Lower bounds from spin-reflection positivity for a C₁₂H₁₂ non-Kekulé diradical with one hexagon in the Hubbard model

The molecule is C₁₂H₁₂, with the SMILES [CH2]C([CH2])=C(C=C)c1ccccc1. Its 12 carbons, numbered in that order, have one π orbital each, and the 12 bonds are 1–2–3, 4–5–6, 7–8–9–10–11–12, 2–4, 4–7 and 7–12. The Hamiltonian is H = −t Σ hᵢⱼ + U Σ nᵢ↑nᵢ↓, where hᵢⱼ = Σσ (c†ᵢσ cⱼσ + h.c.) hops along a bond. Here t = 1 and U = 3, so energies are in units of t.

E(M) is the lowest energy of this finite lattice model with 12 π electrons and Sᶻ = M, that is, with total spin at least M. We certify these energies and the spin gap.

Bounds are rounded outwards (lower ones down, upper ones up), unless marked ≈. Differences and percentages come from the printed numbers, and errors marked < are rounded up.

Atoms 1, 3, 4, 6, 8, 10 and 12 form one sublattice, against five in the other, and we start from half the difference, M = 1. Exchange particles and holes for the down spins, with a sign on one sublattice. A state becomes a 792×792 matrix W, indexed by the occupations a of seven up electrons and b of seven down holes. H acts as L(W) = TW + WT + D∘W, where T is the spinless hopping, ∘ multiplies entries, and D(a, b) = 21 − 3a·b. The cross term is minus a Gram matrix.

Replacing a Hermitian W by |W| can't raise that term and changes no other, so some lowest state has W₀ ⪰ 0 (Lieb). If W ≻ 0 and L(W) ⪰ eW, then E(1) tr(W₀W) = tr(W₀L(W)) ≥ e tr(W₀W). This matrix form of Barta's bound needs only 792×792 factorizations for 627,264 amplitudes. The Hückel levels are ±2.274, ±1.820, ±1.232, ±1 (twice) and 0 (twice). W = 1 has L(W) = 2T, so the lowest seven give e ≈ 2×(−7.326) = −14.652. The best determinant found gives −7.04563 and a converged Lanczos vector −8.16661. Errors below are measured from the latter, as shares of the correlation energy between the two, 1.12098.

The matrix exp(−βT) is a projected spin-density-wave state, and multiplying its entries by exp(−gD), a Gutzwiller factor, keeps it positive. With tr W² = 1 and δ = 10⁻⁷ added to the diagonal, the largest e and the Rayleigh quotient bracket E(1) (a dash is below −100):

β | g = 0 | g = 0.05 | g = 0.1 | g = 0.2 | g = 0.3
0.3 | [−10.3, −5.4] | [−10.7, −4.9] | [−11.1, −4.5] | [−11.8, −3.5] | [−12.4, −2.7]
0.5 | [−12.0, −6.7] | [−9.3, −6.5] | [−9.8, −6.1] | [−10.6, −5.2] | [−11.4, −4.2]
0.7 | [−42, −7.0] | [−13.9, −7.17] | [−8.96, −7.0] | [−9.8, −6.3] | [−10.6, −5.3]
1.5 | [–, −6.7] | [−53, −7.35] | [−21, −7.74] | [−9.7, −7.81] | [−9.9, −7.1]
3 | [–, −6.3] | [−67, −7.1] | [−33, −7.64] | [−22, −7.99] | [−16.6, −7.54]
10 | [–, −6.3] | [–, −7.0] | [–, −7.59] | [–, −7.96] | [–, −7.54]

The best lower bound here, at β = 0.7 and g = 0.1, errs by 71%, and the best upper bound, at β = 3 and g = 0.2, by 16%. The latter state's own lower bound is worse than that of W = 1. Lanczos vectors grown from W = 1 needn't be positive, so δ is tuned for their lower bounds.

steps | least eigenvalue of W | δ | E(1) ≥ | error | E(1) ≤ | error
4 | −0.03 | 0.1 | −10.93 | 247% | −6.469 | 151%
8 | −0.01 | 0.1 | −9.77 | 143% | −7.787 | 34%
12 | −0.02 | 0.1 | −11.82 | 326% | −8.129 | 3.4%
16 | −0.001 | 0.01 | −11.19 | 270% | −8.1647 | 0.17%
24 | −6×10⁻⁵ | 0.001 | −10.33 | 193% | −8.16660 | 0.00089%
32 | −3×10⁻⁶ | 3×10⁻⁵ | −8.60 | 39% | −8.16661 | <0.0009%

After 86 Lanczos steps, W's eigenvalues begin 0.840, 0.256, 0.223, 0.151 and 0.149, and 12 of the 792 are below 10⁻⁷. With δ = 10⁻¹⁰ it proves −8.16663 ≤ E(1) ≤ −8.16661, in 8.1 s. Other sectors go the same way.

M | size of W | free electrons | E(M) ≥ | E(M) ≤ | E(M) − E(M − 1)
0 | 924 | −14.652 | −8.1667 | −8.1666 | –
1 | 792 | −14.652 | −8.1667 | −8.1666 | [−0.0001, 0.0001]
2 | 495 | −12.652 | −7.1137 | −7.1136 | [1.0529, 1.0531]
3 | 220 | −10.652 | −5.8672 | −5.8671 | [1.2464, 1.2466]
4 | 66 | −8.188 | −4.4262 | −4.4261 | [1.4409, 1.4411]
5 | 12 | −4.548 | −2.4817 | −2.4815 | [1.9444, 1.9447]
6 | 1 | 0.000 | 0.0000 | 0.0000 | [2.4815, 2.4817]

So E(1) belongs to a triplet, no state lies more than 0.0001 below it, and the lowest state of higher spin is 1.0529 to 1.0531 above it, against 2.000 for free electrons.